Weighted clusters for the spin-1/2 Heisenberg model in a field on the diamond-decorated CdSO₄ net, J = (1, 1, 1, 1), h = 2

Spins 1/2 sit on the infinite CdSO₄ net with every bond replaced by a bonded pair of sites, each joined to both its ends. Its 3D cell has ten sites (A1, A2, B1 to B4, C1 to C4), and B1(−1,0,0) is B1 shifted by (−1,0,0) cells. Each cell's 20 bonds form four symmetry classes:
class 1, J₁ = 1: A1–B1, A1–B1(−1,0,0), A1–B2, A1–B2(−1,0,0), A2–B3, A2–B3(0,1,0), A2–B4, A2–B4(0,1,0) (making one-dimensional strands)
class 2, J₂ = 1: B1–B2, B3–B4 (making dimers)
class 3, J₃ = 1: A1–C1, A1–C2, A1–C3(0,0,1), A1–C4(0,0,1), A2–C1, A2–C2, A2–C3, A2–C4 (making one-dimensional strands)
class 4, J₄ = 1: C1–C2, C3–C4 (making dimers)
H = Σ J Sᵢ·Sⱼ − h Σ Sᶻᵢ counts each bond once, with h = 2 and ħ = 1. Bound the ground-state energy per site, e.

Bounds are rounded outwards (lower ones down, upper ones up). Gaps and percentages come from the printed numbers.

Let c₁, c₂, c₃, c₄ be the means of ⟨S·S⟩ over each class and m(A), m(B), m(C) those of ⟨Sᶻ⟩ over each letter's sites. Then e = 0.8 c₁ + 0.2 c₂ + 0.8 c₃ + 0.2 c₄ − 0.4 m(A) − 0.8 m(B) − 0.8 m(C). Let each bond take the field 0.25 |J| from an A site, (2/3)|J| from a B site and (2/3)|J| from a C site. One bond splits by its total Sᶻ, with levels −19/24, 7/24, −5/24, 17/24 in classes 1 and 3; −0.75, 0.25, −5/12, 11/12 in classes 2 and 4. Term by term, e ≥ −(8/5) × 19/24 − (2/5) × 0.75 > −1.5667.

Any state bounds e from above. These repeat a unit along the given cell vectors, perhaps with commuting or disjoint gates on top, so that interval arithmetic can evaluate them on the infinite lattice.
optimized unit | repeated by | e ≤
ten unentangled spins | (1,0,0) (0,1,0) (0,0,1) | −0.9 + 10⁻⁶
ten spins with 20 commuting gates exp(−iθSᶻSᶻ), one a bond, in local axes | (1,0,0) (0,1,0) (0,0,1) | −0.9856
two 10-site clusters | (1,1,0) (1,−1,0) (0,0,1) | −0.9590
two 10-site clusters joined by four 4-site gates | (1,1,0) (1,−1,0) (0,0,1) | −0.9870

For Anderson's cluster bound, spread one cell's total couplings, 8 for c₁, 2 for c₂, 8 for c₃, 2 for c₄, −4 for m(A), −8 for m(B) and −8 for m(C), over the matching terms in a cluster, to make an operator W. Averaged over its symmetry copies, ⟨W⟩ = 10e in the ground state, so e ≥ λ/10 for its lowest eigenvalue λ. The weights can be tuned, and other terms added with weights that cancel over equivalent places, since neither changes that average. These are five of 35 clusters tried with tuned weights, each the best trade-off of bound and simplicity in its size range, except IV, picked as a weaker contrast:
I, a triangle with five of its seven neighbours: A2, C1, C2, A1, B3, B4, B3(0,1,0), B4(0,1,0)
II, a triangle with five of its seven neighbours and two further sites: A2, C1, C2, A1, B3, B4, B3(0,1,0), B4(0,1,0), A2(0,1,0), A2(0,−1,0)
III, a triangle with its seven neighbours and two further sites: A1, B1, B2, A1(1,0,0), B1(−1,0,0), B2(−1,0,0), C1, C2, C3(0,0,1), C4(0,0,1), A2, A2(0,0,1)
IV, a class-4 bond with its two neighbours and eight further sites: C1, C2, A1, A2, B1, B2, B3, B4, B1(−1,0,0), B2(−1,0,0), B3(0,1,0), B4(0,1,0)
V, A1 with its eight neighbours and four further sites: A1, B1, B2, B1(−1,0,0), B2(−1,0,0), A1(1,0,0), A1(−1,0,0), C1, C2, C3(0,0,1), C4(0,0,1), A2, A2(0,0,1)

The table has certified lower bounds on e, with the number of free weights in brackets. The gap is from a row's best bound to the best trial state's energy, relative to that energy's magnitude, 0.9870.
cluster | sites | bonds by class | equal weights | tuned weights | added pair terms | added three-site terms | gap | seconds
I | 8 | 4+2+4+1 | −1.0396 | −1.0281 (2) | −1.0281 (4) | −1.0281 (8) | 4.2% | 0.9
II | 10 | 8+2+4+1 | −1.0316 | −1.0098 (4) | −1.0098 (8) | −1.0098 (16) | 2.3% | 0.8
III | 12 | 6+2+8+2 | −1.0299 | −0.9950 (7) | −0.9944 (21) | −0.9944 (98) | 0.75% | 5
IV | 12 | 8+4+4+1 | −1.0278 | none free | none free | none free | 4.1% | 0.6
V | 13 | 8+2+8+2 | −1.0226 | −0.9933 (4) | −0.9933 (8) | not run | 0.64% | 2
On V, tuned weights close 82% of the gap from −1.0226 and added pair terms none. The 10 sites of II beat the 12 of IV by 0.018.

Number the sites of III from 1 to 12. Each row's terms share its weight evenly.
for | terms | equal weight | mean in a ground state of that W | tuned weight
c₁ | 1–2, 1–3 | 8/3 | −0.301 | 3.99
c₁ | 1–5, 1–6 | 8/3 | −0.334 | 1.97
c₁ | 2–4, 3–4 | 8/3 | −0.448 | 2.04
c₂ | 2–3 | 1 | 0.250 | 1.76
c₂ | 5–6 | 1 | 0.250 | 0.24
c₃ | 1–7, 1–8, 1–9, 1–10 | 4 | −0.273 | 5.88
c₃ | 7–11, 8–11, 9–12, 10–12 | 4 | −0.435 | 2.12
c₄ | 7–8, 9–10 | 2 | 0.250 | 2
m(A) | 1 | −1 | −0.411 | −1.81
m(A) | 4 | −1 | −0.373 | −1.08
m(A) | 11, 12 | −2 | −0.398 | −1.11
m(B) | 2, 3 | −4 | 0.423 | −7.95
m(B) | 5, 6 | −4 | 0.483 | −0.05
m(C) | 7, 8, 9, 10 | −8 | 0.442 | −8
Equal weights let c₃ be −0.435 on 7–11 but −0.273 on the equivalent 1–7. Tuning gives these two terms the weights 0.53 and 1.5, and both means become −0.307 in a mixture of the tuned W's lowest states. For total Sᶻ = 0, 1, 2, 3, 4, W's lowest levels are −9.0411, −9.6492, −9.9496, −9.9492, −9.9220, and no other sector goes below the least of them. With these rounded weights, interval Cholesky factorization proves W ≥ −9.9497, so e ≥ −0.9950.

That optimum still tells apart operators that the lattice makes equivalent. Added terms equalize the set below, the best of up to four tried, using one of the 14 further free weights.
added terms | mean beforehand | weight
SˣSˣ + SʸSʸ on 2–11, 2–12, 3–11, 3–12 | −0.021 | 0.2
SˣSˣ + SʸSʸ on 5–11, 5–12, 6–11, 6–12 | −0.067 | −0.2
The 14 earlier weights are now 4, 1.9, 2.1, 1.8, 0.2, 5.9, 2.1, 2, −1.8, −1.1, −1.1, −8.3, 0.3, −8. With this rounding, W ≥ −9.9446, so e ≥ −0.9945, a gain of 0.0005. The table's −0.9944 comes from a separate certificate, with all 21 free weights tuned to seven decimals.

The best lower bound is the table's entry for V with tuned weights, whose certificate isn't printed. So −0.9933 ≤ e ≤ −0.9870, which is 0.0870 to 0.0933 below the unentangled state's −0.9.
uncertified mean | optimum of cluster V | best trial state | difference × coefficient in e
c₁ | −0.3085 | −0.3098 | −0.0010
c₂ | 0.2500 | 0.2500 | 0.0000
c₃ | −0.3085 | −0.2980 | 0.0084
c₄ | 0.2500 | 0.2461 | −0.0008
m(A) | −0.3932 | −0.4049 | 0.0047
m(B) | 0.4731 | 0.4751 | −0.0016
m(C) | 0.4731 | 0.4774 | −0.0034
The last column adds up to 0.0063, which is cluster V's gap.

Retuning cluster III, without added terms, at other values of h gives these bounds, beside some of its uncertified means:
h | e ≥ | m(A) | m(B) | m(C)
0.5 | −0.5463 | −0.38 | 0.47 | 0.47
1 | −0.6956 | −0.39 | 0.47 | 0.47
1.5 | −0.8452 | −0.39 | 0.47 | 0.47
2.5 | −1.1449 | −0.39 | 0.47 | 0.47
3 | −1.2950 | −0.39 | 0.47 | 0.47
4 | −1.6043 | −0.19 | 0.47 | 0.47
Used as a trial state at another h, the original ground state has energy e + (−0.2 m(A) − 0.4 m(B) − 0.4 m(C))(h − 2), which can't be below that row's bound. Since e ≤ −0.9870, h = 3 gives 0.2 m(A) + 0.4 m(B) + 0.4 m(C) ≤ (−1.2950 + 0.9870)/(−1) ≤ 0.308 and h = 0.5 gives 0.2 m(A) + 0.4 m(B) + 0.4 m(C) ≥ (−0.5463 + 0.9870)/1.5 ≥ 0.293.